Pairing of 18 active neutrons in orbits of a spherical Nilsson potential: quasi-spin bounds

Above a frozen core, the model keeps six levels (0h9/2, 2p3/2, 0i13/2, 1f5/2, 2p1/2, 1g9/2) at ε = 0, 1.3, 1.4, 2.1, 2.8, 6.1 MeV, with room for Ω = 5, 2, 7, 3, 1, 5 time-reversed pairs. All 18 neutrons are paired (seniority 0). With p_j pairs in level j, and S₊ = Σ S_j₊ creating a pair in any state,
H = 2.6 p₂ + 2.8 p₃ + 4.2 p₄ + 5.6 p₅ + 12.2 p₆ − G S₊S₋, G = 0.15 MeV.
Bound the lowest energy E in this sector.

Bounds are rounded outwards (lower ones down, upper ones up), and the terms that go into them to the safe side. Gaps come from the printed numbers, unless stated otherwise.

The levels are quasi-spins 5/2, 1, 7/2, 3/2, 1/2, 5/2, with S_j₊S_j₋ = p_j(Ω_j − p_j + 1). The Fermi sea p = (5, 2, 2, 0, 0, 0) gives E ≤ 10.8 − 0.15·(5·1 + 2·1 + 2·6) = 7.95. The total quasi-spin is ≤ 23/2, so its Casimir gives S₊S₋ ≤ 9·15 = 135 and E ≥ 10.8 − 0.15·135 = −9.45. The state φ that attains 135 fills each level to 9/23, and has energy (9/23)·104 − 20.25 ≤ 20.45.

Pair vibrations (RPA). Close the lowest level, with five pairs and energy 0. Let b = S_j₋/√Ω_j above and S_j₊/√Ω_j below. Then b†b is at most the number of excitations and [b, b†] ≤ 1, so Bogoliubov's sum of squares for true bosons, if stable, still bounds H from below. Give the bosons the coupling 0.077, and bound the other 0.073 of G by the Casimir. The modes solve
5/z + 2/(2.6 − z) + 7/(2.8 − z) + 3/(4.2 − z) + 1/(5.6 − z) + 5/(12.2 − z) = 1/0.077.
At z = 1.627 the left side is at most 3.07315 + 2.05550 + 5.96761 + 1.16596 + 0.25170 + 0.47291 < 1/0.077, so this chemical potential is stable, and the root below that is ≤ 0.705. Its shift from the closed level gives the zero-point energy, and the four extra pairs count at the chemical potential, so E ≥ 0 + 4·1.627 − (0.705 − 0) − 0.073·135 ≥ −4.06.

Cauchy–Schwarz. With weights w = 0.26, 0.13, 0.34, 0.16, 0.04, 0.07 of sum 1, S₊S₋ ≤ Σ S_j₊S_j₋/w_j, so H ≥ Σ f_j(p_j) with convex f_j:
f₁ = −(0.15/0.26) p(6 − p), increments −2.88, −1.73, −0.58, 0.58, 1.73
f₂ = 2.6 p − (0.15/0.13) p(3 − p), increments 0.29, 2.60
f₃ = 2.8 p − (0.15/0.34) p(8 − p), increments −0.29, 0.59, 1.48, 2.36, 3.24, 4.12, 5.01
f₄ = 4.2 p − (0.15/0.16) p(4 − p), increments 1.39, 3.26, 5.14
f₅ = 5.6 p − (0.15/0.04) p(2 − p), increments 1.85
f₆ = 12.2 p − (0.15/0.07) p(6 − p), increments 1.49, 5.77, 10.06, 14.34, 18.63
The 9 smallest increments end at 1.48 (next: 1.49) and give p = (4, 1, 3, 1, 0, 0), so E ≥ −4.616 + 0.292 + 1.782 + 1.387 + 0 + 0 ≥ −1.16.

Two-level pieces. Write H as a sum of five pieces, each with one step of the spectrum and a share of G, so that E is at least the sum of their minima. With q pairs above level k, a piece is tridiagonal in q, for two quasi-spins that Perron–Frobenius makes maximal.
k | piece | quasi-spins | q | lowest ≥
1 | 2.6 q − 0.066 S₊S₋ | 5/2, 9 | 4 to 9 | 5.299
2 | 0.2 q − 0.0075 S₊S₋ | 7/2, 8 | 2 to 9 | −0.057
3 | 1.4 q − 0.039 S₊S₋ | 7, 9/2 | 0 to 9 | −2.797
4 | 1.4 q − 0.0165 S₊S₋ | 17/2, 3 | 0 to 6 | −1.436
5 | 6.6 q − 0.021 S₊S₋ | 9, 5/2 | 0 to 5 | −1.921
Piece 1 has diagonal (6.11, 7.852, 9.858, 12.128, 14.662, 17.46) and off-diagonal −0.066·(√350, √624, √756, √704, √450). Shifted by −5.299, its pivots are 0.811, 0.673, 0.521, 0.505, 3.29, 12 > 0.
Piece 4 has diagonal (−1.3365, −0.019, 1.3645, 2.814, 4.3295, 5.911, 7.5585) and off-diagonal −0.0165·(√486, √800, √924, √864, √650, √336). Shifted by 1.436, its pivots are 0.0995, 0.0872, 0.303, 3.42, 5.70, 7.32, 9.0 > 0.
Piece 5 has diagonal (−1.89, 4.647, 11.268, 17.973, 24.762, 31.635) and off-diagonal −0.021·(√450, √704, √756, √624, √350). Shifted by 1.921, its pivots are 0.0310, 0.166, 11.3, 19.9, 26.7, 34 > 0.
Summing all five, E ≥ −0.92.

Barta. No off-diagonal element of H is positive, so E is at least the least local energy Hψ/ψ of any ψ > 0. With the amplitude Π x_j^p_j on each placement of the 9 pairs, Hψ/ψ = Σ 2ε_j p_j − G[9 + (Σ p_j/x_j)(Σ (Ω_j − p_j) x_j)]. For x = 1, 0.498, 0.456, 0.272, 0.249, 0.124, the five lowest of the 594 fillings p and the highest are
(5, 0, 1, 3, 0, 0): 15.4 − 0.15·(9 + 18.223·4.601) ≥ 1.47
(0, 0, 5, 3, 1, 0): 32.2 − 0.15·(9 + 26.011·7.528) ≥ 1.47
(5, 2, 2, 0, 0, 0): 10.8 − 0.15·(9 + 13.403·3.965) ≥ 1.47
(5, 1, 3, 0, 0, 0): 11 − 0.15·(9 + 13.587·4.007) ≥ 1.48
(5, 0, 4, 0, 0, 0): 11.2 − 0.15·(9 + 13.772·4.049) ≥ 1.48
(4, 0, 0, 0, 0, 5): 61 − 0.15·(9 + 44.323·6.253) ≥ 18.07
So E ≥ 1.47.

The projected BCS state (S₁₊ + 0.41 S₂₊ + 0.38 S₃₊ + 0.23 S₄₊ + 0.16 S₅₊ + 0.061 S₆₊)⁹|0⟩/9! has a squared norm of about 0.315, the t⁹ coefficient of (1 + t)⁵ (1 + 0.1681 t)² (1 + 0.1444 t)⁷ (1 + 0.0529 t)³ (1 + 0.0256 t) (1 + 0.003721 t)⁵. It has ⟨p⟩ ≈ 4.27, 0.936, 2.99, 0.613, 0.108, 0.0846 and, from unrounded values, Σ 2ε_j⟨p_j⟩ ≤ 15.0222 and ⟨S₊S₋⟩ ≥ 80.9235, so E ≤ 15.0222 − 0.15·80.9235 ≤ 2.884. Barta's least and greatest local energies Hψ/ψ for a converged ψ > 0 (594 components, 30 ms) give 2.867 ≤ E ≤ 2.868, with ⟨p⟩ ≈ 4.27, 0.939, 2.99, 0.611, 0.105, 0.0837. That upper bound is a gain of 5.082 MeV on the sea, of which this projected state misses 0.31%.

The column G = 0.15 gives the gap from each lower bound above to 2.868, as a share of that gain. The other two use their own gains, and retuned, unrounded bounds.
method | G = 0.0375 | G = 0.15 | G = 0.6 | time
Casimir | 1011% | 242% | 49% | <1 ms
bosons | 158% | 136% | 38% | 0.1 s
Cauchy–Schwarz | 269% | 79% | 48% | 70 ms
two-level pieces | 311% | 75% | 6.4% | 0.1 s
Barta | 81% | 28% | 3.3% | 50 ms